Magnetization steps of spins 1 on a 12-site fragment of the body-centred cubic lattice

All 12 sites have spin s = 1. H = Σ J Sᵢ·Sⱼ over 18 bonds:
J = 1 on 1–4, 2–3, 2–4, 2–5, 3–6, 3–7, 4–7, 5–6, 5–7, 6–8, 6–9, 6–10, 7–8, 7–10, 8–11, 9–11, 9–12, 10–11
Bound the lowest energy E(S) of each total spin. With M the total Sᶻ, which M are provably the ground state's in H − hM?

Bounds on E(S) are rounded outwards (lower ones down, upper ones up), and the largest ε is rounded up. Gaps, steps and percentages come from the printed numbers.

The polarized state has E(12) = 18×1 = 18. A magnon Σ uᵢS⁻ᵢ lowers this by ε if εuᵢ = Σⱼ J sⱼ(uᵢ − uⱼ). Here Σⱼ J sⱼ is 1 on {1,12}, 3 on {2,3,4,5,8,9,10,11} and 5 on {6,7}, which leads to ε(ε − 3)⁴(ε² − 5ε + 2)(ε² − 7ε + 8)(ε³ − 12ε² + 37ε − 22) = 0. The largest ε is the top root of ε³ − 12ε² + 37ε − 22, just under 7.4041. With each spin split into 2s spins 1/2, magnons are bosons whose hard cores and SᶻSᶻ repulsion (J > 0) only raise the energy, so E(12 − k) ≥ 18 − 7.4041k, and ε is the saturation field.

For S = 10, split H − 6.875M into solvable pieces, whose minima add up to a lower bound. S(A) sums the spins on the sites A, and a ⊗ b → c gives the sizes of two spins and of their sum. M′ is a piece's own M:
  0.125 S₁·S₄ − M′ is least at 1 ⊗ 1 → 2: 0.125×1 − 1×2 = −1.875; likewise S₉·S₁₂
  S₂·S₃ − 2M′ is least at 1 ⊗ 1 → 1: −1 − 2×1 = −3; likewise S₂·S₅, S₈·S₁₁ and S₁₀·S₁₁
  0.125 S₂·S₄ − 0.25M′ is least at 1 ⊗ 1 → 1: 0.125×(−1) − 0.25×1 = −0.375; likewise S₉·S₁₁
  0.875 S₄·S(1,2) − 2.625M′ is least at 1 ⊗ 2 → 2: 0.875×(−1) − 2.625×2 = −6.125; likewise S₉·S(11,12)
  0.25 S₆·S(3,9) − 0.75M′ is least at 1 ⊗ 2 → 2: 0.25×(−1) − 0.75×2 = −1.75; likewise S₆·S(5,9), S₇·S(4,8) and S₇·S(4,10)
  0.25 S₆·S(8,9) − 0.75M′ is least at 1 ⊗ 2 → 2: 0.25×(−1) − 0.75×2 = −1.75; likewise S₆·S(9,10), S₇·S(3,4) and S₇·S(4,5)
  0.125 S(6,7)·S(3,5,8) − 0.5M′ is least at 2 ⊗ 3 → 3: 0.125×(−3) − 0.5×3 = −1.875; likewise S(6,7)·S(3,5,10), S(6,7)·S(3,8,10) and S(6,7)·S(5,8,10)
  0.375 S(6,7)·S(3,5,8,10) − 1.875M′ is least at 2 ⊗ 4 → 4: 0.375×(−3) − 1.875×4 = −8.625
Bonds in several pieces get their full J: 0.875 + 0.125 = 1 on 1–4, 2–4; 0.375 + 0.25 + 3×0.125 = 1 on 3–6, 3–7; 4×0.25 = 1 on 4–7 (and bonds equivalent by symmetry). The pieces' fields total 2.625 + 1 = 3.625 on 1, 12; 2.625 + 2×2 + 0.25 = 6.875 on 2, 11; 2 + 1.875 + 2×0.75 + 3×0.5 = 6.875 on 3, 5, 8, 10; 2.625 + 1 + 4×0.75 + 0.25 = 6.875 on 4, 9; 1.875 + 4×0.75 + 4×0.5 = 6.875 on 6, 7. The field missing on single spins costs at most 2×3.25×1 = 6.5. The sum is −2×1.875 − 4×3 − 2×0.375 − 2×6.125 − 4×1.75 − 4×1.75 − 4×1.875 − 8.625 − 6.5 = −65.375, so at M = S, E(S) ≥ −65.375 + 6.875S.

A moment bound minimizes ⟨H⟩ requiring only ⟨O†O⟩ ≥ 0 for spin polynomials O of a given degree, and that S² acts as S(S+1) in the moments used. From degree 2 it also uses two facts about a sector's lowest state: ⟨[H, Sᵢ·Sⱼ×Sₖ]⟩ = 0, and ⟨[O, [H, O]]⟩ ≥ 0 for O = Σ c Sᵢ·Sⱼ. At S = 10 the sizes are 26 (<0.1 s) and 654 (0.8 s) moments. Certified bounds on E(S), with the pieces retuned for each S:
S | multiplets | magnons ≥ | pieces ≥ | degree 1 ≥ | degree 2 ≥ | trial ≤
11 | 11 | 10.595 | 10.300 | −8.113 | 10.522 | 10.596
10 | 66 | 3.191 | 3.375 | −13.571 | 3.948 | 4.083
9 | 274 | −4.213 | −2.917 | −18.333 | −1.761 | −1.568
8 | 869 | −11.617 | −8.471 | −22.434 | −6.648 | −6.400
7 | 2211 | −19.021 | −13.500 | −25.900 | −10.769 | −10.482
6 | 4642 | −26.425 | −17.500 | −28.759 | −14.199 | −13.913
5 | 8162 | −33.829 | −20.364 | −31.053 | −16.981 | −16.697
4 | 12,078 | −41.233 | −22.304 | −32.834 | −19.128 | −18.861
3 | 14,938 | −48.637 | −23.000 | −34.166 | −20.657 | −20.387
2 | 15,026 | −56.041 | −23.500 | −35.108 | −21.660 | −21.466
1 | 11,298 | −63.446 | −24.000 | −35.708 | −22.245 | −22.117
0 | 4213 | −70.850 | −24.000 | −36.001 | −22.493 | −22.438

Relative to the spectrum's width, about 18 + 22.438 = 40.438, the worst gaps to the trial energies are 120% for magnons (at S = 0), 9.1% for pieces (at S = 5), 46% for degree 1 (at S = 11) and 0.71% for degree 2 (at S = 7).

M = S is lowest wherever its trial energy − hS is below the lower bound − hS′ of every other spin S′. That proves these steps below saturation:
  M = 0 between h = 0 and −22.245 + 22.438 = 0.193
  M = 1 between h = −22.117 + 22.493 = 0.376 and −21.66 + 22.117 = 0.457
  M = 2 between h = −21.466 + 22.245 = 0.779 and −20.657 + 21.466 = 0.809
  M = 4 between h = −18.861 + 20.657 = 1.796 and −16.981 + 18.861 = 1.88
  M = 5 between h = −16.697 + 19.128 = 2.431 and −14.199 + 16.697 = 2.498
  M = 6 between h = −13.913 + 16.981 = 3.068 and −10.769 + 13.913 = 3.144
  M = 7 between h = −10.482 + 14.199 = 3.717 and −6.648 + 10.482 = 3.834
  M = 8 between h = −6.4 + 10.769 = 4.369 and −1.761 + 6.4 = 4.639
  M = 9 between h = −1.568 + 6.648 = 5.08 and 3.948 + 1.568 = 5.516
  M = 10 between h = 4.083 + 1.761 = 5.844 and 10.595 − 4.083 = 6.512
  M = 11 between h = 10.596 − 3.948 = 6.648 and 18 − 10.596 = 7.404
The widest of these, at 11/12 of the full M, spans 10% of the saturation field. The table leaves M = 3 undecided. The graph is bipartite, so Lieb–Mattis gives S = 0 at h = 0 without any numerics.